Glauber dynamics of the Ising ferromagnet in a field on the stack of kagome layers

Every site of the stack of kagome layers (each site has 4 in-plane bonds and 2 interlayer bonds) has a spin + or −. A configuration's weight has a factor 3/2 per bond with equal spins and 5 per +. At rate 1 each site is redrawn given the rest. Bound the generator's least nonzero decay rate Δ, for all large periodic systems whose sides are multiples of 6 cells.

All bounds and ranges are rounded outwards (lower limits down, upper ones up). The percentage width comes from the printed bounds.

Dobrushin's bound. A one-site difference between two coupled copies heals at rate 1. It spreads to a neighbour no faster than its influence, the total variation by which it changes that neighbour's law. So Δ ≥ 1 − Σ influence. Throughout, outside neighbours are treated as independent, even if shared or adjacent, which only adds cases. A site's law, as one neighbour (the partner) changes, with one row for each value of its odds:
other neighbours | odds +:− without the partner | P(+) if the partner is +, − | influence (decimals rounded up)
in-plane bond:
in-plane +++, interlayer ++ | 1215:32 | 3645/3709, 405/421 | 0.0208
in-plane +++, interlayer +− | 135:8 | 405/421, 45/49 | 900/20629
in-plane +++, interlayer −− | 15:2 | 45/49, 5/6 | 25/294
in-plane ++−, interlayer −− | 10:3 | 5/6, 20/29 | 25/174
in-plane +−−, interlayer −− | 40:27 | 20/29, 80/161 | 900/4669
in-plane −−−, interlayer −− | 160:243 | 80/161, 320/1049 | 0.1919
interlayer bond:
in-plane ++++, interlayer + | 1215:32 | 3645/3709, 405/421 | 0.0208
in-plane ++++, interlayer − | 135:8 | 405/421, 45/49 | 900/20629
in-plane +++−, interlayer − | 15:2 | 45/49, 5/6 | 25/294
in-plane ++−−, interlayer − | 10:3 | 5/6, 20/29 | 25/174
in-plane +−−−, interlayer − | 40:27 | 20/29, 80/161 | 900/4669
in-plane −−−−, interlayer − | 160:243 | 80/161, 320/1049 | 0.1919
With the largest influences rounded up, 1 − (4·0.1928 + 2·0.1928) is about −0.16, so it fails.

Pairs. Minus the generator is a sum H of projectors hₓ = 1 − (conditional average over site x), which commute unless adjacent, so H² ≥ H + Σ{h,h′} over bonds. Also {h,h′} ≥ −c(h + h′), with c the two sites' maximal correlation given the rest. The largest distinct values:
bond | their odds without each other | joint weights | c²
in-plane | 40:27, 40:27 | [[1600,720], [720,729]] | 648000²/(2320·1449·2320·1449) = 0.03716
interlayer | 40:27, 40:27 | [[1600,720], [720,729]] | 648000²/(2320·1449·2320·1449) = 0.03716
So the largest c on each bond equals the largest influence, and this gains nothing on Dobrushin.

The coefficient of h may depend on the other sites, which h leaves alone. An exact check shows {h,h′} + ah + a′h′ ≥ 0 with these a, listed by the site's odds without its partner, for partner +, −:
interlayer bond: 1215:32 → 0.11, −0.035; 135:8 → 0.139, −0.036; 160:243 → 0.608, 0.11; 15:2 → 0.183, −0.032; 40:27 → 0.375, 0.011; 10:3 → 0.252, −0.022
in-plane bond: 1215:32 → 0.11, −0.035; 135:8 → 0.139, −0.036; 160:243 → 0.608, 0.11; 15:2 → 0.183, −0.032; 40:27 → 0.375, 0.011; 10:3 → 0.252, −0.022
Over its bonds, a site's a add up, for example, to −2·0.032 − 0.032 + 3·0.252 = 0.66 amid in-plane +++−, interlayer −−; −0.032 + 0.252 − 2·0.032 + 2·0.252 = 0.66 amid in-plane ++−−, interlayer +−; −2·0.022 + 2·0.375 − 2·0.022 = 0.662 amid in-plane ++−−, interlayer −−; 0.375 − 0.022 + 0.375 − 3·0.022 = 0.662 amid in-plane +−−−, interlayer +−; 2·0.011 + 0.608 + 3·0.011 = 0.663 amid in-plane +−−−, interlayer −−; 2·0.375 − 4·0.022 = 0.662 amid in-plane −−−−, interlayer ++; 0.608 + 0.011 + 4·0.011 = 0.663 amid in-plane −−−−, interlayer +−. The largest possible sum is 0.663, so Δ ≥ 0.337.

Clusters. A semidefinite program shares the products in H² among the bonds and the connected sets of k sites, so that each set's Σb{h,h′} + Σah is ≥ 0 for every boundary. Then Δ ≥ 1 − Σa, summed over the sets that contain a site.
k | shapes | boundary cases | Δ ≥ (each a constant) | Δ ≥ (each a depends on the neighbours) | unknowns in the latter | seconds
2 | 2 | 42 | fails (≈ −0.16) | 0.342 | 24 | 0.05
3 | 4 | 467 | fails (≈ −0.15) | 0.460 | 145 | 0.9
Without the positive products of non-neighbours, k = 3 gives 0.390.

Upper bound. Δ ≤ ⟨H²⟩/⟨H⟩ for any test function. Take Σεₓuₓ, with u = 1, −1 on +, − and ε of one sign. With dₓ = hₓuₓ, the ratio is 1 + 2Σ_bonds Re(ε*ε′)⟨dd′⟩/Σ_sites |ε|²⟨d²⟩. Each average lies between its extremes over all boundary conditions of a surrounding patch:
patch | ⟨d²⟩ | ⟨dd′⟩ in-plane | ⟨dd′⟩ interlayer | Δ ≤
12 sites (0.04 s) | 0.077 to 0.26 | −0.0303 to −0.0018 | −0.0238 to −0.0017 | 0.960
14 sites (0.06 s) | 0.077 to 0.189 | −0.0192 to −0.0018 | −0.0168 to −0.0017 | 0.944
20 sites (1 s) | 0.077 to 0.129 | −0.00687 to −0.00182 | −0.00597 to −0.00178 | 0.916
Per cell, the last is 1 + (−12·0.00182 − 6·0.00178)/(3·0.129). So 0.460 ≤ Δ ≤ 0.916, a width of 50% of the upper bound.